Bose–Bose mixture on the square lattice at filling 1 + 1

Each site of the infinite square lattice holds any number of bosons a and b, with n = n_a + n_b. A site has 4 neighbours.
H = −Σ_⟨ij⟩ K_ij + Σ u_i, with K_ij = a_i†a_j + ¼b_i†b_j + h.c. and u = (3/2)n_a(n_a − 1) + (3/2)n_b(n_b − 1) + (9/2)n_a n_b.
Bound e, the lowest energy per site at mean density ⟨n_a⟩ = 1 and ⟨n_b⟩ = 1.

Bounds and percentage ranges are rounded outwards (lower ends down, upper ends up). Gaps and other percentages come from the printed numbers.

Anderson's bound writes H as a sum of overlapping cluster Hamiltonians h, each at least its lowest level. A chemical potential handles the density: replacing u by v = u − 0.24n_a − 3.05n_b shifts e by −3.29. Each h conserves N = Σ n, so small N can be diagonalized (levels at or near the minimum are rounded down, to certified floors). For the tail of large N, h is bounded by a sum of one-site floors, since K_ij ≤ κ_i + κ_j with κ = n_a + ¼n_b, and minimizing over the composition gives u ≥ (3/2)n² − (3/2)n. Of the coefficients of n_a and n_b, the lower is used for n.
A bond has h = −K₁₂ + ¼(v₁ + v₂). On |ab, ab⟩, |a², b²⟩, |ab², a⟩, |a²b, b⟩, |a²b², 0⟩ (symmetrized) it is [0.605, 0, −1/2, −2, 0; 0, −0.145, −√2, −¼√2, 0; −1/2, −√2, 1.355, 0, −√2; −2, −¼√2, 0, 1.355, −¼√2; 0, 0, −√2, −¼√2, 4.355]. For N = 0…5 the lowest levels, with their (N_a, N_b), are 0, −1.06 (1, 0), −1.78 (2, 0), −2.1423 (3, 0), −2.1421 (4, 0), −1.776 (5, 0). For whole n the floor is 0.375n² − 1.435n ≥ 0.6n − 2.73 on each end, so h ≥ 0.6N − 5.46, which is at least −1.86 from N = 6 on. So e ≥ 3.29 + 2 × (−2.1423) ≥ −0.995.

For the star of bonds around a site, let h be 0.48u − 0.36n_a − 1.72n_b at the centre, plus the mean of 0.52u − 0.48n_a − 1.82n_b − 2K over its 4 neighbours. For N = 0…12 the lowest levels, with their (N_a, N_b), are 0, −1.768 (0, 1), −2.5 (0, 2), −3.107 (0, 3), −3.64 (0, 4), −4.103 (0, 5), −4.477 (0, 6), −4.737 (0, 7), −4.906 (0, 8), −4.9931 (0, 9), −4.992 (0, 10), −4.891 (0, 11), −4.697 (0, 12), and none is below −4.416 from there to N = 15. For whole n the floor is 0.72n² − 3.08n ≥ 0.53n − 4.35 on the centre and 0.195n² − 0.815n ≥ 0.53n − 2.28 on each of 4 tips, so h ≥ 0.53N − 13.47, which is at least −4.99 from N = 16 on. The stars add up to H with u replaced by u − 0.84n_a − 3.54n_b, so e ≥ 4.38 − 4.9931 ≥ −0.614.

Trial states bound e from above. The best Gutzwiller product of one-site states that was found without phase separation has probabilities P(0), P(1), … ≈ 0.022, 0.246, 0.481, 0.215, 0.033, 0.003, <0.001, … with |⟨a⟩| = 0.91 and |⟨b⟩| = 0.89. From its unrounded amplitudes, on-site energy 4.7125 and hopping −4.1264 give e ≤ 0.587. Products of clusters of 2 sites, holding 1/4 of the bonds, give 0.536. Separating the species, each at density 2, in a cluster product, gives 1/2 × (−3.025) + 1/2 × 2.230, or e ≤ −0.397.

In the table, a cluster's bonds first have equal weights within a class, each with its share of its ends. Then each u, n_a, n_b and bond gets its own weight. The chemical potential is optimized for every entry. Sectors up to the listed N are certified one by one, on symmetric states, which hold the lowest level by Perron–Frobenius. An asterisk means that the tail's floor is reached, so a higher N could do better. Gaps from the reweighted bounds to −0.397 are relative to T = 4.48, the size of the hopping energy in the phase-separated state.
clusters | sites | N ≤ | states in the largest sector | e ≥ (equal) | e ≥ (reweighted) | gap | seconds
bonds | 2 | 18 | 50 | −0.993 | −0.993 | 13% | 0.6
pairs of adjacent bonds | 3 | 10 | 225 | −0.775 | −0.761 | 8.1% | 0.8
4-rings | 4 | 12 | 952 | −0.676 | −0.676 | 6.2% | 1
stars | 5 | 15 | 8579 | −0.620* | −0.607* | 4.7% | 13

For the stars, leaving the weights of n or of u unoptimized gives −0.608 or −0.608. With all weights free, also making equivalent sites agree on every P(n) up to n = 5 gives −0.600. Thus −0.600 ≤ e ≤ −0.397, and the Gutzwiller bound is too high by 21% to 27% of T.

With the hopping scaled by s, using reweighted 4-rings:
s | e ≥ | Gutzwiller e ≤
1/4 | 2.486 | 2.915
1/2 | 1.531 | 2.413
3/4 | 0.455 | 1.574
5/4 | −1.838 | −0.475
3/2 | −3.019 | −1.579
2 | −5.414 | −3.864
As e is concave in s, the true hopping energy at s = 1 is at least (−5.414 + 0.397)/1 = −5.017 and at most (−0.397 − 1.531)/0.5 = −3.856.